A few dressed operators in place of all of T1 and T2: one C–C π bond and one C–O π bond of ketene with its C1–C2–O angle at 105°

Ketene (C₂H₂O, SMILES C=C=O, with its heavy atoms numbered from the left), with its C1–C2–O angle set to 105°. It lies in the xy plane. Bond lengths in Å: C1–C2 1.29; C2–O 1.16. We keep 4 electrons in 5 localized RHF/6-31G orbitals, and freeze the other 18. Filled in the mean field: 1 = π(C2–O), 2 = πz(C1–C2). Empty: 3 = π*(C2–O), 4 = πz*(C1–C2), 5 = outer πz(C1–C2). Outer orbitals lie beyond the valence shells.

H = Σ h_pq E_pq + ½ Σ (pq|rs)(E_pq E_rs − δ_qr E_ps), where E_pq = a_p†a_q + b_p†b_q, and a and b annihilate up and down electrons. Our bounds are for this finite model, defined by these rounded integrals, with h_pq = h_qp, (pq|rs) = (qp|rs) = (rs|pq) and all others zero. All energies are in millihartree.
h11 = −1835, h22 = −1573, h33 = −1497, h44 = −1338, h55 = −648, h13 = −47, h24 = 139, h25 = 182, h45 = −86
(11|11) = 548, (11|22) = 343, (11|33) = 558, (11|44) = 411, (11|55) = 318, (22|22) = 471, (22|33) = 358, (22|44) = 461, (22|55) = 405, (33|33) = 594, (33|44) = 436, (33|55) = 331, (44|44) = 498, (44|55) = 405, (55|55) = 374
(12|12) = 9, (13|13) = 193, (14|14) = 18, (15|15) = 4, (23|23) = 8, (24|24) = 132, (25|25) = 62, (34|34) = 18, (35|35) = 4, (45|45) = 62
(11|13) = −51, (11|24) = −84, (11|25) = −51, (11|45) = 38, (22|13) = 53, (22|24) = 19, (22|25) = −83, (22|45) = −10, (33|13) = −16, (33|24) = −102, (33|25) = −60, (33|45) = 51, (44|13) = 55, (44|24) = −37, (44|25) = −97, (44|45) = 20, (55|13) = 43, (55|24) = 7, (55|25) = −61, (55|45) = −6
(12|14) = −9, (12|15) = −2, (12|23) = 8, (12|34) = −10, (12|35) = −3, (13|24) = −37, (13|25) = −24, (13|45) = 27, (14|15) = 2, (14|23) = −9, (14|34) = 13, (14|35) = 3, (15|23) = −3, (15|34) = 3, (15|35) = 3, (23|34) = −11, (23|35) = −4, (24|25) = −7, (24|45) = −73, (25|45) = 5, (34|35) = 4

Can we bound the energy E of the lowest singlet to within 0.15 with a few well-chosen sums of cubic operators? The variational 2-RDM (two-electron reduced density matrix) lower bound, or bootstrap, is a semidefinite program. Its unknowns are the one- and two-body moments (expectation values), and it minimizes ⟨H⟩ under conditions that the true state meets. The moments that it finds, the minimizer, need not be those of any state. They can be taken real, and averaged over spin rotations and the changes of orbitals' signs that leave H unchanged. We start with the sum rules ⟨N⟩ = 4, ⟨E_pq N⟩ = 4⟨E_pq⟩ and ⟨S²⟩ = 0, and with ⟨O†O⟩ ≥ 0 for every O that removes two electrons (the P condition), adds two (Q) or moves one (G). The three-index conditions T1 and T2 are large, so we impose them only on a few chosen operators, such as eigenvectors of their matrices at the current minimizer. Each can give a separate inequality, or a row of a small matrix, which covers their combinations too. At each step we try further conditions, shortlist them by their results, and from that list keep the cheapest that meets the target, or else the cheapest that gains at least nine tenths as much as the best.

For orbital 1, say, α1 = a1†a1, β1 = b1†b1, α1′ = 1 − α1, n1 = E11, m1 = 2 − n1, S1 is its spin, and z1 and d1 project on zero and double occupation. A configuration lists the number of electrons in each orbital. The upper bound comes from a trial state, here the lowest singlet eigenvector, at −4516.076. Its main configurations, with their weights rounded down, are 22000 91.8%, 02200 4.8%, 20020 2.6%, 11110 0.31%, 00220 0.14%, 20002 0.08%. Numbers are computed in floating point unless they are called proved. Proved bounds are rounded outwards. Unproved energies and gains can be off by 1 in their last digit, as we round them so that they add up. Working uses the printed numbers, an expectation value given without working uses the unrounded moments, and a 0 may be a small number rounded.

Step 1. P, Q and G give −4518.171, which leaves a gap of 2.095. We show a few of the moments, rounded, in units of 10⁻⁴. We mostly pick ones that differ a lot from the trial state's, or that a test below depends on.
moment | meaning | trial state | minimizer
d4 | πz*(C1–C2) doubly occupied | 279 | 304
m1m2 | holes in π(C2–O) times holes in πz(C1–C2) | 98 | 271
m1n4 | holes in π(C2–O) times electrons in πz*(C1–C2) | 94 | 252
m2n3 | holes in πz(C1–C2) times electrons in π*(C2–O) | 99 | 259
E31² | a pair from π(C2–O) to π*(C2–O) | −4340 | −4404
E12E43 | electrons from πz(C1–C2) to π(C2–O) and from π*(C2–O) to πz*(C1–C2) | 418 | 593
E41E32 | electrons from π(C2–O) to πz*(C1–C2) and from πz(C1–C2) to π*(C2–O) | 339 | 595
Against the trial state, the minimizer changes the terms of H that move no electrons by +2.81. Among the others, it saves most on moving two electrons from π(C2–O) and πz(C1–C2) to π*(C2–O) and πz*(C1–C2) (−1.73), then a pair from π(C2–O) to π*(C2–O) (−1.23), then a pair from πz(C1–C2) to πz*(C1–C2) (−0.98).
With K = n3 + n4 + n5 electrons excited, ⟨K(K − 1)⟩/⟨K⟩ would be 1 for double excitations alone. It is 1.07 in the trial state and 1.29 in the minimizer, whose excitations come in larger bunches.

Erdahl's T1 condition is ⟨O†O + OO†⟩ ≥ 0 for any sum O of products of three annihilators. The three-body terms cancel. T2 is like T1, but for products of a creator followed by two annihilators.
We count one eigenvector for each spin multiplet, and mark the quartets with a star. T1's lowest eigenvalues are −51, −47, −45, −44, −24, −21, −15, −11, −8.2, −5.7, −1.7. T2's lowest eigenvalues are −90, −88, −79, −78, −71, −68, −62, −57, −54, −51*, −51*. The lowest eigenvector of T2 begins 0.64 a4†b4a3 + 0.35 b4†b4b3 − 0.30 a3†b3a3 − 0.30 a4†a4b3 − 0.22 a2†b4a1. These terms carry 76% of its weight, and on their own give ⟨O†O + OO†⟩ = 33, so the small terms are what makes it negative.

To find the numbered tests, we scan thousands of simple three-index inequalities at the minimizer, and pick a few that it breaks, favouring short ones with a large estimated gain.

(1) This tests the amplitude for moving two electrons from πz(C1–C2) and π*(C2–O) to π(C2–O) and πz*(C1–C2) with the T2 operators u = b4†a2a4, v = b4†a1a3 and w = b3†a1a4, writing (u,v) for ⟨u†v + vu†⟩.
(u,u) = ⟨α2α4β4′ + α2′α4′β4⟩ = ⟨½ n4 − d4 + ⅔ S2·S4⟩ = ½(623) − 304 + ⅔(−14) ≈ −1.8, which is already impossible
(v,v) = ⟨α1α3β4′ + α1′α3′β4⟩ = ⟨½ n3 − ¼ m1n3 + ¼ m1n4 − ¼ n3n4 + ⅓ S1·S3 + ⅓ S1·S4 + ⅓ S3·S4⟩ = ½(1062) − ¼(2110) + ¼(252) − ¼(245) + ⅓(−11) + ⅓(10) + ⅓(−8) = 2.25
(w,w) = ⟨α1β3′α4 + α1′β3α4′⟩ = ⟨½ n4 + ¼ m1n3 − ¼ m1n4 − ¼ n3n4 + ⅓ S1·S3 + ⅓ S1·S4 + ⅓ S3·S4⟩ = ½(623) + ¼(2110) − ¼(252) − ¼(245) + ⅓(−11) + ⅓(10) + ⅓(−8) ≈ 712
(u,v) = ⟨a2†a4†a3a1⟩ = ⟨⅙ E21E43 − ⅙ E41E23⟩ = ⅙(14) − ⅙(14) = 0
(u,w) = ⟨−a1†b4†b3a2⟩ = ⟨−⅓ E12E43 − ⅙ E42E13⟩ = −⅓(593) − ⅙(−365) ≈ −137
(v,w) = ⟨−a4†b4†b3a3⟩ = ⟨−½ E43²⟩ = −½(112) = −56
For O = 6u + 2v + w, (O,O) = 36(−1.8) + 4(2.25) + 712 + 24(0) + 12(−137) + 4(−56) ≈ −1212, which is impossible. The trial state gives 59.

T2′ extends T2 by letting each of its two squares add its own single annihilators, on any of the same orbitals, to O. Three sets in braces give the orbitals for each of O's three factors. Eigenvectors halfway to the trial state are taken at the mean of its moments and the minimizer's. Hastings's perturbative operators are [T, a_p] for empty p and [T†, a_p] for filled p, where T = ½ Σ (pi|qj) E_pi E_qj/(ε_i + ε_j − ε_p − ε_q), over filled i, j and empty p, q, has the double excitations of first-order perturbation theory, and ε is the diagonal of the Fock matrix.
A condition's cost is its number of Lagrange multipliers: one for an equation or inequality, and r(r + 1)/2 for each spin block with r rows, which makes 1000 for P, Q and G. Its gain is the rise in the bound when we add it and solve again.
To search for good orbitals for a type of condition, we estimate the gains of many choices, solve with up to three of the most promising, and list the best. Other candidates may just take the orbitals of a numbered test. In all we solve with 13 conditions, and list 12.
condition | cost | gain
lowest T2 eigenvector | 1 | 0.831
(1) alone | 1 | 1.024
9 lowest T1 eigenvectors as separate inequalities | 9 | 0.818
9 lowest T2 eigenvectors as separate inequalities | 9 | 0.858
11 lowest T1 eigenvectors as separate inequalities | 11 | 0.837
9 lowest T1 eigenvectors as one matrix | 45 | 0.995
9 lowest T1 eigenvectors halfway to the trial state as one matrix | 45 | 1.159
9 lowest T2 eigenvectors as one matrix | 45 | 1.019
9 lowest T2 eigenvectors halfway to the trial state as one matrix | 45 | 1.321
T2′ on the commutators [H, a_p] | 120 | 0.000
T2′ on the perturbative operators | 120 | 0.107
T1 on {1,2}{1,3,4}{2,3,4} | 181 | 1.207
We keep the 9 lowest T2 eigenvectors halfway to the trial state as one matrix, and the gap falls to 0.774.

Step 2.
moment | meaning | trial state | minimizer
m1n3 | holes in π(C2–O) times electrons in π*(C2–O) | 2033 | 2067
m1n4 | holes in π(C2–O) times electrons in πz*(C1–C2) | 94 | 55
m2n3 | holes in πz(C1–C2) times electrons in π*(C2–O) | 99 | 66
n3n4 | electrons in π*(C2–O) times electrons in πz*(C1–C2) | 90 | 49
E31² | a pair from π(C2–O) to π*(C2–O) | −4340 | −4380

T1's lowest eigenvalues are −9.3, −6.6, −6.2, −4.8, −3.1, −2.0, −1.5, −0.7. T2's lowest eigenvalues are −13, −13, −13, −13, −12, −10, −9.3*, −9.0, −8.9*, −8.9, −8.6.

(2) This tests the amplitude for moving a pair from π(C2–O) to πz(C1–C2) with the T2 operators u = b2†a1a3 and v = b1†a2a3.
(u,u) = ⟨α1β2′α3 + α1′β2α3′⟩ = ⟨½ m1 − ¼ m1m2 − ¼ m1n3 + ¼ m2n3 + ⅓ S1·S2 + ⅓ S1·S3 + ⅓ S2·S3⟩ = ½(1051) − ¼(69) − ¼(2067) + ¼(66) + ⅓(−19) + ⅓(−13) + ⅓(5) = −1, which is already impossible
(v,v) = ⟨β1′α2α3 + β1α2′α3′⟩ = ⟨½ m2 − ¼ m1m2 + ¼ m1n3 − ¼ m2n3 + ⅓ S1·S2 + ⅓ S1·S3 + ⅓ S2·S3⟩ = ½(632) − ¼(69) + ¼(2067) − ¼(66) + ⅓(−19) + ⅓(−13) + ⅓(5) = 790
(u,v) = ⟨−a2†b2†b1a1⟩ = ⟨−½ E21²⟩ = −½(94) = −47
For O = 20u + v, (O,O) = 400(−1) + 790 + 40(−47) = −1490, which is impossible. The trial state gives 180.

We solve with 12 conditions, and list 10.
condition | cost | gain
lowest T1 eigenvector | 1 | 0.057
(2) alone | 1 | 0.042
8 lowest T1 eigenvectors as separate inequalities | 8 | 0.130
9 lowest T2 eigenvectors as separate inequalities | 9 | 0.168
6 lowest T1 eigenvectors halfway to the trial state as one matrix | 21 | 0.170
9 lowest T2 eigenvectors as one matrix | 31 | 0.235
8 lowest T1 eigenvectors as one matrix | 36 | 0.168
9 lowest T2 eigenvectors halfway to the trial state as one matrix | 37 | 0.311
9 lowest T2 eigenvectors in one matrix with those kept | 139 | 0.288
T1 on {1}{1,3,4}{2,3,4,5} | 151 | 0.097
We keep the 9 lowest T2 eigenvectors halfway to the trial state as one matrix, and the gap falls to 0.463.

Step 3.
moment | meaning | trial state | minimizer
m1n3 | holes in π(C2–O) times electrons in π*(C2–O) | 2033 | 2052
m1n4 | holes in π(C2–O) times electrons in πz*(C1–C2) | 94 | 54
n3n4 | electrons in π*(C2–O) times electrons in πz*(C1–C2) | 90 | 46
E42² | a pair from πz(C1–C2) to πz*(C1–C2) | −3279 | −3303
E31m1 | an electron from π(C2–O) to π*(C2–O), times holes in π(C2–O) | −52 | −54

T1's lowest eigenvalues are −6.8, −5.5, −5.0, −3.3, −2.0, −1.7, −1.3, −1.2. T2's lowest eigenvalues are −10, −9.5, −9.1, −7.9, −7.9, −7.1, −7.1, −6.8*, −6.7, −6.5, −6.0. The lowest eigenvector of T2 begins 0.44 a4†b3a1 + 0.28 a2†b3a1 − 0.25 a4†b4a4 + 0.24 b4†b3b1 − 0.24 a4†b5a2. These terms carry 45% of its weight, and on their own give ⟨O†O + OO†⟩ = 39.

(3) This tests the amplitude for moving two electrons from π(C2–O) and π*(C2–O) to πz(C1–C2) and πz*(C1–C2) with the T1 operators u = a1b1a3, v = a1a3b3 and w = b1a2a4.
(u,u) = ⟨α1β1α3 + α1′β1′α3′⟩ = ⟨½ n3 + z1 − ½ m1n3⟩ = ½(1045) + 504 − ½(2052) = 0.5
(v,v) = ⟨α1α3β3 + α1′α3′β3′⟩ = ⟨½ m1 + d3 − ½ m1n3⟩ = ½(1051) + 502 − ½(2052) = 1.5
(w,w) = ⟨β1α2α4 + β1′α2′α4′⟩ = ⟨½ n4 + ¼ m1m2 − ¼ m1n4 − ¼ m2n4 − ⅓ S1·S2 − ⅓ S1·S4 + ⅓ S2·S4⟩ = ½(605) + ¼(66) − ¼(54) − ¼(1167) − ⅓(−26) − ⅓(7) + ⅓(−9) ≈ 17.1
(u,v) = ⟨b3†b1α1′ − b3†b1α3⟩ = ⟨−½ E31n3 + ½ E31m1⟩ = −½(−51) + ½(−54) = −1.5
(u,w) = ⟨−a2†a4†a3a1⟩ = ⟨−⅙ E21E43 + ⅙ E41E23⟩ = −⅙(28) + ⅙(−8) = −6
(v,w) = 0
For O = 6u + 3v + 2w, (O,O) = 36(0.5) + 9(1.5) + 4(17.1) + 36(−1.5) + 24(−6) + 12(0) ≈ −98, which is impossible. The trial state gives 28.5. Mixing in 98/126.5 ≈ 77% of the trial state would repair it, so alone it can close at most that much of the gap.

condition | cost | gain
lowest T2 eigenvector | 1 | 0.074
(3) alone | 1 | 0.039
8 lowest T1 eigenvectors as separate inequalities | 8 | 0.102
9 lowest T2 eigenvectors as separate inequalities | 9 | 0.119
7 lowest T1 eigenvectors halfway to the trial state as one matrix | 28 | 0.158
8 lowest T1 eigenvectors as one matrix | 36 | 0.132
9 lowest T2 eigenvectors as one matrix | 37 | 0.138
T2′ on the commutators [H, a_p] | 120 | 0.000
T1 on {3,4}{1,2,3}{1,2,4} | 181 | 0.098
9 lowest T2 eigenvectors in one matrix with those kept | 328 | 0.216
We keep the 9 lowest T2 eigenvectors in one matrix with those kept, and the gap falls to 0.247.

Step 4. The unit is now 10⁻⁵.
moment | meaning | trial state | minimizer
m1n4 | holes in π(C2–O) times electrons in πz*(C1–C2) | 943 | 796
m2n3 | holes in πz(C1–C2) times electrons in π*(C2–O) | 987 | 854
n3n4 | electrons in π*(C2–O) times electrons in πz*(C1–C2) | 897 | 727
E31² | a pair from π(C2–O) to π*(C2–O) | −43399 | −43574
E31E52 | electrons from π(C2–O) to π*(C2–O) and from πz(C1–C2) to outer πz(C1–C2) | 4328 | 4672
Against the trial state, the minimizer changes the terms of H that move no electrons by +0.457. Among the others, it saves most on moving a pair from π(C2–O) to π*(C2–O) (−0.337), then two electrons from π(C2–O) and πz(C1–C2) to π*(C2–O) and outer πz(C1–C2) (−0.148), then a pair from πz(C1–C2) to πz*(C1–C2) (−0.121).

T1's lowest eigenvalues are −19, −11, −8.4, −6.2, −4.8, −4.6, −0.6. T2's lowest eigenvalues are −37, −31, −30, −25, −21, −21, −21*, −20*, −19, −17*, −16. The lowest eigenvector of T2 begins 0.50 b3†b3b1 + 0.44 a3†a3b1 + 0.28 a1†b1a1 + 0.26 a1†b3a3 + 0.23 a3†b3a3. These terms carry 64% of its weight, and on their own give ⟨O†O + OO†⟩ = 5167.

We solve with 9 conditions, and list 8.
condition | cost | gain
lowest T1 eigenvector | 1 | 0.010
7 lowest T1 eigenvectors as separate inequalities | 7 | 0.014
9 lowest T2 eigenvectors as separate inequalities | 9 | 0.036
7 lowest T1 eigenvectors as one matrix | 28 | 0.019
9 lowest T2 eigenvectors as one matrix | 31 | 0.043
9 lowest T2 eigenvectors halfway to the trial state as one matrix | 31 | 0.067
T2 on {4,5}†{1,3}{2,4} | 172 | 0.001
9 lowest T2 eigenvectors in one matrix with those kept | 538 | 0.076
We keep the 9 lowest T2 eigenvectors in one matrix with those kept, and the gap falls to 0.171.

Step 5.
moment | meaning | trial state | minimizer
S1·S2 | spin correlation of π(C2–O) and πz(C1–C2) | −233 | −256
S1·S3 | spin correlation of π(C2–O) and π*(C2–O) | −123 | −94
S3·S4 | spin correlation of π*(C2–O) and πz*(C1–C2) | −219 | −238
E42 | an electron from πz(C1–C2) to πz*(C1–C2) | −1969 | −2337
E41E32 | electrons from π(C2–O) to πz*(C1–C2) and from πz(C1–C2) to π*(C2–O) | 3388 | 3714

T1's lowest eigenvalues are −8.9, −5.3, −5.2, −3.4, −2.8, −1.6. T2's lowest eigenvalues are −20, −16, −14, −12, −11, −10*, −10, −9.5*, −9.4, −7.7*, −7.3. The lowest eigenvector of T2 begins 0.60 a1†a3b1 + 0.43 a3†b3a3 − 0.33 a1†b3a1 − 0.29 b3†b3b1 + 0.27 b1†b3b1. These terms carry 81% of its weight, and on their own give ⟨O†O + OO†⟩ = 2046.

condition | cost | gain
6 lowest T1 eigenvectors as separate inequalities | 6 | 0.008
9 lowest T2 eigenvectors as separate inequalities | 9 | 0.013
4 lowest T1 eigenvectors halfway to the trial state as one matrix | 10 | 0.010
6 lowest T1 eigenvectors as one matrix | 21 | 0.011
9 lowest T2 eigenvectors halfway to the trial state as one matrix | 27 | 0.039
9 lowest T2 eigenvectors as one matrix | 31 | 0.029
T1 on {1,3}{1,3}{2,3,4,5} | 111 | 0.001
9 lowest T2 eigenvectors in one matrix with those kept | 801 | 0.055
We keep the 9 lowest T2 eigenvectors halfway to the trial state as one matrix, and the gap falls to 0.132.

These five additions cost 975, and meet the target. Leaving out each addition in turn would lose 0.000, 0.000, 0.000, 0.070 and 0.039. So step 3's addition, the costliest that the target can spare, could now be dropped, which would save 328 and leave a gap of 0.132. For comparison, P, Q and G would leave 0.498 with all of T1 at a cost of 875, or 0.025 with all of T2′ at a cost of 10455.

For the conditions that we kept, the Lagrange multipliers write H as a constant plus terms with nonnegative expectation values (a sum-of-squares certificate, too long to print). Rounding them and the trial state, checking in exact arithmetic and rounding the result outwards proves −4516.208 ≤ E ≤ −4516.075.
Evaluating the certificate in the trial state shows where the remaining gap is, rounded so as to add up: 0.013 in P, 0.009 in Q, 0.051 in G, 0.048 in step 4's addition and 0.011 in step 5's addition. The other conditions have under 0.001 each.